Boundary terms in a cluster bound for the Hubbard model on a chain with triangles, four-rings and five sites per cell at n = 11/10

Spin-½ electrons move on an infinite one-dimensional lattice with sites A, B, C, D and E in each cell. Each cell's bonds, with the far end's cell offset in brackets, are of four types:
  α: A–B, A–E
  β: A–D, A–D(1)
  γ: B–C, C–E
  δ: D–E, B–D(1)
Coordination numbers are 4 for A and D, 3 for B and E, and 2 for C.

  H = −Σ_bonds t T_ij + Σ_sites U d_i,

with T_ij = Σ_σ (c†_iσ c_jσ + h.c.), n_i = n_i↑ + n_i↓ and d_i = n_i↑ n_i↓. Here t = 1 and U = 12. There are n = 11/10 electrons per site, or 11/2 per cell, and e is the ground-state energy per site.

Take the cluster A0 B0 C0 D0 E0, with sites numbered 1 to 5 in that order. Sites are named by position, so B1 is site B of cell 1. Which equalities between the means of equivalent operators raise its lower bound on e most, once the weights of H's own terms are optimized?

Bounds are rounded outwards (lower ones down, upper ones up). Gaps and percentages come from the printed numbers.

Averaging a ground state over the lattice's symmetries keeps its energy and gives equivalent terms equal means. The equivalent sites are B ~ E. So if a cluster operator h has the same total coefficient, for each type of term, as one cell of H − μ Σ n_i, then 5e − 5.5μ = ⟨h⟩, which is at least the lowest level λ of h over all sectors of particle number and Sᶻ. Each bound has its own best μ, and a cluster's means refer to a mixture of the lowest states of h with the right density. The cluster has the bonds α 12 15, β 14, γ 23 35, δ 45. Equal weights give
  h = −(T_12 + T_15 + T_23 + T_35) − 2(T_14 + T_45) + 12(d_1 + d_2 + d_3 + d_4 + d_5) − μ[(n_1 + n_2 + n_3 + n_4 + n_5)],
and e ≥ 0.5154 at μ ≈ 9.84. The largest sector has 100 states. Some of the means that should agree are (uncertified)
  d_2 0.105, d_5 0.132;
  T_12 0.538, T_15 0.044;
  T_23 0.590, T_35 0.538.
The optimized weights, at μ = 10.12, round to
  h = −0.3 T_12 − 1.7 T_15 − 2 T_14 − 0.88 T_23 − 1.12 T_35 − 2 T_45 + 12 d_1 + 6.32 d_2 + 17.68 d_5 + 12 d_3 + 12 d_4 − 10.12 n_1 − 5.65 n_2 − 14.59 n_5 − 10.12 n_3 − 10.12 n_4.
With 0, 1, 2, … electrons the lowest levels are about 0.00, −16.40, −29.34, −39.49, −47.18, −52.842, −52.840, −52.39, −50.02, −46.14, −41.20. The proved minimum gives e ≥ [−52.8424 + 10.12 × 5.5]/5 ≥ 0.5635. A separate certificate, not shown, has less rounded coefficients, and its own minimum over all particle numbers gives 0.5639.

Upper bounds come from trial states. Uncorrelated sites, filled at random so as to minimize just the on-site terms, have energy 1.2. A Hartree–Fock state in a doubled cell (local spins up to 0.49, a net spin of 0.13 per site, densities that differ by up to 0.33 on equivalent sites) gives e ≤ 0.8017. Matrix-product states of bond dimension 16, 40 and 100 give e ≤ 0.6991, 0.6831 and 0.6806. A gap is the distance from a lower bound to 0.6806, relative to the energy 1.2 − 0.6806 = 0.5194 gained over the uncorrelated sites.

If operators F and G are equivalent in the lattice, a multiple of F − G may be added to h, and the best one forces ⟨F⟩ = ⟨G⟩. We write S_i for the spin at i, X_ij = Σ_σ (c†_iσ c_jσ + h.c.) n_i,−σ, Y_ij = Σ_σ (c†_iσ c_jσ + h.c.)(n_i,−σ − n_j,−σ)², S_ij = ½ c†_i σ c_j + h.c. (σ being the Pauli matrices) and R_kij = c†_k↑ c†_k↓ (c_i↓ c_j↑ + c_j↓ c_i↑) + h.c. For the five types of operator whose means disagree most, among simple ones on up to three orbitals, imposing just the most violated relation gives
  n_2 S_1·S_5 − n_5 S_1·S_2, with mean 0.193: e ≥ 0.5715;
  n_3 S_1·S_5 − n_3 S_1·S_2, with mean 0.189: e ≥ 0.5718;
  S_1·S_5 − S_1·S_2, with mean 0.159: e ≥ 0.5731;
  n_1 S_2·S_3 − n_1 S_3·S_5, with mean 0.138: e ≥ 0.5654;
  n_5 S_2·S_3 − n_2 S_3·S_5, with mean 0.135: e ≥ 0.5656.
Each step below makes such trials and keeps the best, reoptimizing all coefficients. An arrow is a translation, and ~ another symmetry.
step | F | G | their sites | ⟨F⟩, ⟨G⟩ before | both after | lower bound | its rise as a share of the starting gap
1 | S_1·S_5 | S_1·S_2 | A0 E0 ~ A0 B0 | 0.098, −0.061 | 0.045 | 0.5731 | 7.9%
2 | X_51 | X_21 | E0 A0 ~ B0 A0 | 0.256, 0.206 | 0.240 | 0.5766 | 3.0%
3 | X_15 | X_12 | A0 E0 ~ A0 B0 | 0.213, 0.178 | 0.200 | 0.5778 | 1.0%
4 | Y_15 | Y_12 | A0 E0 ~ A0 B0 | 0.144, 0.114 | 0.139 | 0.5805 | 2.3%
5 | S_3·S_15 | S_3·S_12 | C0 A0 E0 ~ C0 A0 B0 | 0.107, 0.081 | 0.099 | 0.5809 | 0.3%
6 | X_53 | X_23 | E0 C0 ~ B0 C0 | 0.340, 0.328 | 0.335 | 0.5812 | 0.3%
7 | n_5 S_2·S_3 | n_2 S_3·S_5 | E0 B0 C0 ~ B0 C0 E0 | −0.411, −0.460 | −0.439 | 0.5817 | 0.4%
8 | R_235 | R_523 | B0 C0 E0 ~ E0 B0 C0 | −0.009, −0.014 | −0.012 | 0.5818 | 0.1%
9 | S_3·S_5 | S_2·S_3 | C0 E0 ~ B0 C0 | −0.389, −0.392 | −0.390 | 0.5818 | 0%

At step 2 the largest mismatch, 0.079 between n_5 S_2·S_3 and n_2 S_3·S_5, would have gained 0.0006, against 0.0035 for the one kept.

Optimizing the weights of H's terms imposes 4 relations and gives 0.5639. Whole families, with P_ij = c†_i↑ c†_i↓ c_j↓ c_j↑ + h.c., add to that:
family | more relations | lower bound | share of that gap closed
+ S_i·S_j | 2 | 0.5736 | 8.3%
+ S_k·S_ij | 5 | 0.5732 | 8.0%
+ n_k S_i·S_j | 5 | 0.5727 | 7.5%
+ X_ij | 5 | 0.5708 | 5.9%
+ d_k S_i·S_j | 5 | 0.5685 | 3.9%
+ n_i d_j | 5 | 0.5665 | 2.2%
+ Y_ij | 2 | 0.5664 | 2.1%
+ d_k T_ij | 5 | 0.5658 | 1.6%
+ n_k T_ij | 5 | 0.5656 | 1.5%
+ d_i d_j | 2 | 0.5654 | 1.3%
+ n_i n_j | 2 | 0.5654 | 1.3%
+ R_kij | 5 | 0.5645 | 0.5%
+ P_ij | 2 | 0.5642 | 0.3%
+ the families on up to two orbitals together | 20 | 0.5820 | 16%
+ the families on up to three orbitals together | 51 | 0.5836 | 17%
The first eight families' largest mismatches at the optimized weights are S_1·S_5 0.098 against S_1·S_2 −0.061; S_3·S_15 0.139 against S_3·S_12 0.013; n_2 S_1·S_5 0.110 against n_5 S_1·S_2 −0.083; X_15 0.236 against X_12 0.176; d_1 S_2·S_3 −0.030 against d_1 S_3·S_5 −0.073; n_5 d_3 0.078 against n_2 d_3 0.073; Y_12 0.127 against Y_15 0.072; d_1 T_35 0.080 against d_1 T_23 0.057.
The family n_k n_i n_j, with one relation, gains next to nothing alone and has no row. The last row took 3 s from a warm start, and the nine chosen relations reach 91% of its gain over their starting point.

The gap 0.0970 of the best bound splits among the terms of H by the difference of their uncertified means:
term | coefficient per site | mean in the bound | in the best trial state | part of the gap
d_i on A | 2.4 | 0.1488 | 0.1491 | 0.0007
d_i on B and E | 4.8 | 0.1112 | 0.1034 | −0.0374
d_i on C | 2.4 | 0.0789 | 0.0689 | −0.0240
d_i on D | 2.4 | 0.1653 | 0.1661 | 0.0019
T_ij on α bonds | −0.4 | 0.2928 | 0.3632 | −0.0282
T_ij on β bonds | −0.4 | 0.9405 | 0.5259 | 0.1658
T_ij on γ bonds | −0.4 | 0.5612 | 0.5250 | 0.0145
T_ij on δ bonds | −0.4 | 0.4389 | 0.4299 | 0.0036
These approximate parts add up to 0.0969.

Result: 0.5836 ≤ e ≤ 0.6806, a gap of 19%. The lower bound comes from adding the families on up to three orbitals together, by a separate certificate that is not shown. The best mean-field energy found, 0.8017, is too high by 0.1211 to 0.2181.